Beyond T2 with three-electron density matrices: phosphorus trichloride (PCl₃) with P–Cl1 at 3.5 Å, (6e, 6o)

The model geometry is C3v, with these bond lengths in Å: each P–Cl 2.06. Angle: Cl1–P–Cl2 101°. From there P–Cl1 is set to 3.5 Å, the pieces moving rigidly. H is the Coulomb Hamiltonian of 6 electrons in the 6 natural orbitals of a ¹A′ CASSCF/cc-pVDZ solution, with 30 inner orbitals (19 a′, 11 a″) kept full. This finite model is defined by its integrals in double precision, and its lower bounds say nothing about the continuum.

Orbitals (Cs labels; main atomic weights; outer means beyond the valence shells):
1 (a″): σ(P–Cl2, P–Cl3); Cl2/Cl3 3p 71%, P 3p 27%
2 (a′): on P; P 3s 61%, P 3p 29%
3 (a′): σ(P–Cl1); Cl1 3p 56%, P 3p 41%
4 (a′): σ*(P–Cl1); P 3p 50%, Cl1 3p 44%
5 (a″): σ*(P–Cl2, P–Cl3); P 3p 61%, Cl2/Cl3 3p 20%, non-valence 14%
6 (a′): partly outer

The determinant Φ with occupations |222000⟩ lies at −1719.1447 hartree. E is H's lowest singlet eigenvalue, in millihartree (mEh) from there, and −E will be called the correlation energy. How much of the gap that the two-electron conditions leave do the four three-electron conditions close, and which of them matter?

Energy bounds are rounded outwards (lower ones down, upper ones up). The gaps and percentages that follow come from the printed numbers.

⟨H⟩ is linear in the one- and two-electron density matrices (the moments), so its minimum under conditions that every state obeys is a lower bound, here certified in interval arithmetic. The minimizing moments are called the optimum. With annihilators a, occupations n = a†a and their total N, ⟨B†B⟩ ≥ 0 for any linear combination B of monomials aa (D), a†a† (Q) or a†a (G). For aaa (T1) or a†aa (T2), the three-electron terms cancel in ⟨B†B + BB†⟩ ≥ 0. The moments are spin-invariant, and obey the sum rules ⟨X(N − 6)⟩ = ⟨XS_z⟩ = 0 for X = 1 or a†a.

Full CI (95 ¹A′ functions) gives a state Ψ with the leading weights |222000⟩ 0.697, |220200⟩ 0.273, |211101⟩ 0.010, |202020⟩ 0.0075, |202002⟩ 0.0033, |200220⟩ 0.0030. Ψ proves E ≤ −122.3786 and is numerically exact, so a lower bound's gap to that is its own slack. With two-electron moments alone:
conditions | E ≥ | gap | gap over −E | seconds
DQG | −128.35 | 5.9714 | 4.9% | 0.1
DQG+T1 | −123.626 | 1.2474 | 1.0% | 0.2
DQG+T1+T2 | −122.4375 | 0.0589 | 0.048% | 0.7

T1 and T2 each ask only that a sum of two squares be positive. With three-electron moments as further unknowns, each square can be held positive alone: ⟨B†B⟩ ≥ 0 for B of type aaa (D3) and a†a†a† (Q3), which add up to T1, and a†aa (E3) and a†a†a (F3), which add up to T2. The sum rules, now also with X = a†a†aa, tie the 20 electron triples to the 15 pairs. The unknowns grow from 204 to 1,579, and the new conditions are matrices of these sizes, by spatial symmetry.
operators | a′ | a″
D3, Q3, spin 1/2 | 36 | 34
D3, Q3, spin 3/2 | 8 | 12
E3, F3, spin 1/2 | 112 | 104
E3, F3, spin 3/2 | 44 | 46

Each line below adds some of them to DQG+T1+T2. An eigenvalue is the least value of a condition's mean square over B with coefficients of norm 1, and the last column has those below −10⁻⁵ of the conditions left out, at the optimum found. That optimum is uncertified. Its three-electron moments do not enter ⟨H⟩ and need not be unique, so one violated inequality can sometimes be mended at no cost, even where the whole condition cannot.
added | E ≥ | gap over −E | share of the DQG+T1+T2 gap closed | seconds | eigenvalues
D3 and Q3 | −122.4330 | 0.044% | 7.6% | 4.2 | E3 −0.00079, F3 −0.00076
E3 | −122.3965 | 0.015% | 70% | 6.3 | Q3 −0.00030, F3 −0.00039
F3 | −122.3943 | 0.013% | 73% | 5.6 | D3 −0.00016, E3 −0.00021
E3 and F3 | −122.3807 | 0.0017% | 96% | 8.8 | –
all four | −122.3805 | 0.0016% | 97% | 10 | –

With D3 and Q3, the optimum violates E3, for example on orbitals 2 [on P], 4 [σ*(P–Cl1)], 5 [σ*(P–Cl2, P–Cl3)] and 6 [partly outer]. Take B₁ = a†₆↓a₆↑a₄↑, B₂ = a†₂↓a₄↑a₂↑ and B₃ = a†₅↓a₅↑a₄↑.
rounded mean of | Ψ | optimum
B₁†B₁ = n₄↑n₆↑(1−n₆↓) = n₄↑n₆↑ − n₄↑n₆↑n₆↓ | 0.00113 | 0.00110
B₂†B₂ = n₂↑(1−n₂↓)n₄↑ | 0.00099 | 0.00083
B₃†B₃ = n₄↑n₅↑(1−n₅↓) | 0.00026 | 0.00010
B₁†B₂ = −n₄↑a†₂↓a†₆↑a₆↓a₂↑ | −0.00072 | −0.00073
B₁†B₃ = n₄↑a†₅↓a†₆↑a₆↓a₅↑ | −0.00017 | −0.00017
B₂†B₃ = −n₄↑a†₂↑a†₅↓a₅↑a₂↓ | −0.00007 | −0.00026
For B = B₁ + B₂ + B₃, the last column gives ⟨B†B⟩ = 0.00110 + 0.00083 + 0.00010 − 2×0.00073 − 2×0.00017 − 2×0.00026 = −0.00029, against 0.00046 in Ψ. T2 lets this pass, because the optimum's ⟨BB†⟩ is about 0.0019, which makes up for it. Imposing this 3×3 block alone gains next to nothing.

With E3, the optimum violates F3, for example on orbitals 1 [σ(P–Cl2, P–Cl3)], 2 [on P], 3 [σ(P–Cl1)] and 4 [σ*(P–Cl1)]. Take B₁ = a†₄↑a†₄↓a₁↓, B₂ = a†₃↑a†₃↓a₁↓ and B₃ = a†₁↑a†₂↑a₄↑, with B₁†B₃ = 0.
rounded mean of | Ψ | optimum
B₁†B₁ = n₁↓(1−n₄↑)(1−n₄↓) = n₁↓ − n₁↓n₄↑ − n₁↓n₄↓ + n₁↓n₄↑n₄↓ | 0.70880 | 0.70885
B₂†B₂ = n₁↓(1−n₃↑)(1−n₃↓) | 0.27794 | 0.27784
B₃†B₃ = (1−n₁↑)(1−n₂↑)n₄↑ | 0.00005 | 0.00006
B₁†B₂ = n₁↓a†₃↑a†₃↓a₄↓a₄↑ | −0.44369 | −0.44363
B₂†B₃ = a†₁↓a₃↓a₃↑a†₁↑a†₂↑a₄↑ = −a†₁↑a†₁↓a†₂↑a₄↑a₃↓a₃↑ | 0.00000 | 0.00023
For B = 5B₁ + 8B₂ − 11B₃, the last column gives ⟨B†B⟩ = 25×0.70885 + 64×0.27784 + 121×0.00006 − 80×0.44363 − 176×0.00023 = −0.02061, against 0.01901 in Ψ. T2 lets this pass, because the optimum's ⟨BB†⟩ is about 85, which makes up for it. Imposing this 3×3 block alone gains next to nothing.

With F3, the optimum violates E3, for example on orbitals 1 [σ(P–Cl2, P–Cl3)], 2 [on P], 4 [σ*(P–Cl1)], 5 [σ*(P–Cl2, P–Cl3)] and 6 [partly outer]. Take B₁ = a†₄↓a₂↓a₁↑, B₂ = a†₄↓a₂↑a₁↓ and B₃ = a†₄↓a₆↑a₅↓.
rounded mean of | Ψ | optimum
B₁†B₁ = n₁↑n₂↓(1−n₄↓) = n₁↑n₂↓ − n₁↑n₂↓n₄↓ | 0.702124 | 0.702127
B₂†B₂ = n₁↓n₂↑(1−n₄↓) | 0.698595 | 0.698592
B₃†B₃ = (1−n₄↓)n₅↓n₆↑ | 0.000547 | 0.000505
B₁†B₂ = (1−n₄↓)a†₁↑a†₂↓a₂↑a₁↓ | −0.000466 | −0.000469
B₁†B₃ = (1−n₄↓)a†₁↑a†₂↓a₆↑a₅↓ | 0.010005 | 0.010073
B₂†B₃ = (1−n₄↓)a†₁↓a†₂↑a₆↑a₅↓ | −0.016264 | −0.016251
For B = B₁ − 2B₂ − 77B₃, the last column gives ⟨B†B⟩ = 0.702127 + 4×0.698592 + 5929×0.000505 + 4×0.000469 − 154×0.010073 − 308×0.016251 = −0.064034, against 0.191449 in Ψ. T2 lets this pass, because the optimum's ⟨BB†⟩ is about 1628, which makes up for it. Imposing this 3×3 block alone gains next to nothing.

The optima can be compared with Ψ. In this selection, n with no arrow counts both spins, and S is an orbital's spin.
rounded mean of | Ψ | all four | DQG+T1+T2 | DQG
n₁ | 1.995 | 1.995 | 1.995 | 1.986
n₂ | 1.956 | 1.956 | 1.956 | 1.955
n₃ | 1.432 | 1.432 | 1.432 | 1.435
n₄ | 0.569 | 0.569 | 0.568 | 0.565
n₅ | 0.026 | 0.026 | 0.027 | 0.033
n₆ | 0.022 | 0.022 | 0.022 | 0.027
a†₄↑a†₄↓a₃↓a₃↑ | −0.445 | −0.445 | −0.444 | −0.443
a†₅↑a†₅↓a₂↓a₂↑ | −0.101 | −0.101 | −0.101 | −0.114
a†₆↑a†₆↓a₂↓a₂↑ | −0.068 | −0.068 | −0.068 | −0.079
S₂·S₄ | −0.005 | −0.005 | −0.005 | −0.001
S₂·S₃ | −0.005 | −0.005 | −0.005 | −0.002

So −122.3805 ≤ E ≤ −122.3786. The three-electron conditions divide the gap by about 0.0589/0.0019 = 31, for 14 times the run time.